Jaynes–Cummings–Hubbard model on the stacked honeycomb lattice at filling 2

Each site of the infinite stacked honeycomb lattice (honeycomb layers directly above one another) holds any number of photons a, and one two-level atom with lowering operator σ, so that n = a†a + σ†σ counts excitations. A site has 3 in-plane bonds and 2 interlayer bonds.
H = −Σ_in-plane K_ij − ½ Σ_interlayer K_ij + Σ u_i, with K_ij = a_i†a_j + h.c. and u = −100(a†σ + σ†a).
Bound e, the lowest energy per site at mean density ⟨n⟩ = 2.

Bounds and percentage ranges are rounded outwards (lower ends down, upper ends up). Gaps and other percentages come from the printed numbers.

Anderson's bound writes H as a sum of overlapping cluster Hamiltonians h, each at least its lowest level. A chemical potential handles the density: replacing u by v = u + 40n shifts e by 80. Each h conserves N = Σ n, so small N can be diagonalized (levels at or near the minimum are rounded down, to certified floors). For the tail of large N, h is bounded by a sum of one-site floors, since ±K_ij ≤ n_i + n_j, and a tangent to the lower polariton, −100√n, gives u ≥ −103 − (2500/103)n.
An in-plane bond has h = −K₁₂ + ¼(v₁ + v₂). For N = 0…6 the lowest levels are 0, −15.505, −30.099, −31.882, −32.4777, −31.884, −30.49. For whole n the floor is (302/103)n − 25.75 ≥ 2.9n − 25.75 on each end, so h ≥ 2.9N − 51.5, which is at least −31.2 from N = 7 on.
An interlayer bond has 1/2 times the h of an in-plane bond.
So e ≥ −80 + 3/2 × (−32.4777) − 16.2389 ≥ −144.956.

Trial states bound e from above. The best Gutzwiller product of one-site states that was found has probabilities P(0), P(1), … ≈ <0.001, 0.215, 0.589, 0.178, 0.017, 0.001, <0.001, … with |⟨a⟩| = 1.06 and |⟨σ⟩| = 0.38. From its unrounded amplitudes, on-site energy −139.219 and hopping −4.48 give e ≤ −143.699. Products of clusters of 2 sites, holding 1/3 of the in-plane bonds, give −143.729. Those of 3 sites, holding 4/9 of the in-plane bonds, give −143.740.

In the table, a cluster's bonds first have equal weights within a class, each with its share of its ends. Then each u, n and bond gets its own weight. The chemical potential is optimized for every entry. Sectors up to the listed N are certified one by one, on symmetric states, which hold the lowest level by Perron–Frobenius. Gaps from the reweighted bounds to −143.740 are relative to T = 4.49, the size of the hopping energy in the cluster product.
clusters | sites | N ≤ | states in the largest sector | e ≥ (equal) | e ≥ (reweighted) | gap | seconds
bonds | 2, 2 | 18 | 37 | −144.956 | −144.956 | 27% | 0.1
pairs of adjacent bonds of one class | 3, 3 | 17 | 596 | −144.518 | −144.486 | 17% | 2
4-rings | 4 | 14 | 1869 | −144.399 | −144.399 | 15% | 0.4

At the optimum the 4-site cluster has N = 8, and P(n) ≈ <0.001, 0.172, 0.661, 0.160, 0.007, <0.001, …, against <0.001, 0.212, 0.593, 0.178, 0.016, 0.001, <0.001, … in the cluster product. Thus −144.399 ≤ e ≤ −143.740, and the Gutzwiller bound is too high by 0.91% to 16% of T.

With the hopping scaled by s, using reweighted 4-rings:
s | e ≥ | Gutzwiller e ≤
1/4 | −141.654 | −141.421
1/2 | −142.312 | −141.748
3/4 | −143.273 | −142.631
5/4 | −145.613 | −144.854
3/2 | −146.877 | −146.062
2 | −149.497 | −148.574
As e is concave in s, the true hopping energy at s = 1 is at least (−149.497 + 143.74)/1 = −5.757 and at most (−143.74 + 142.312)/0.5 = −2.856.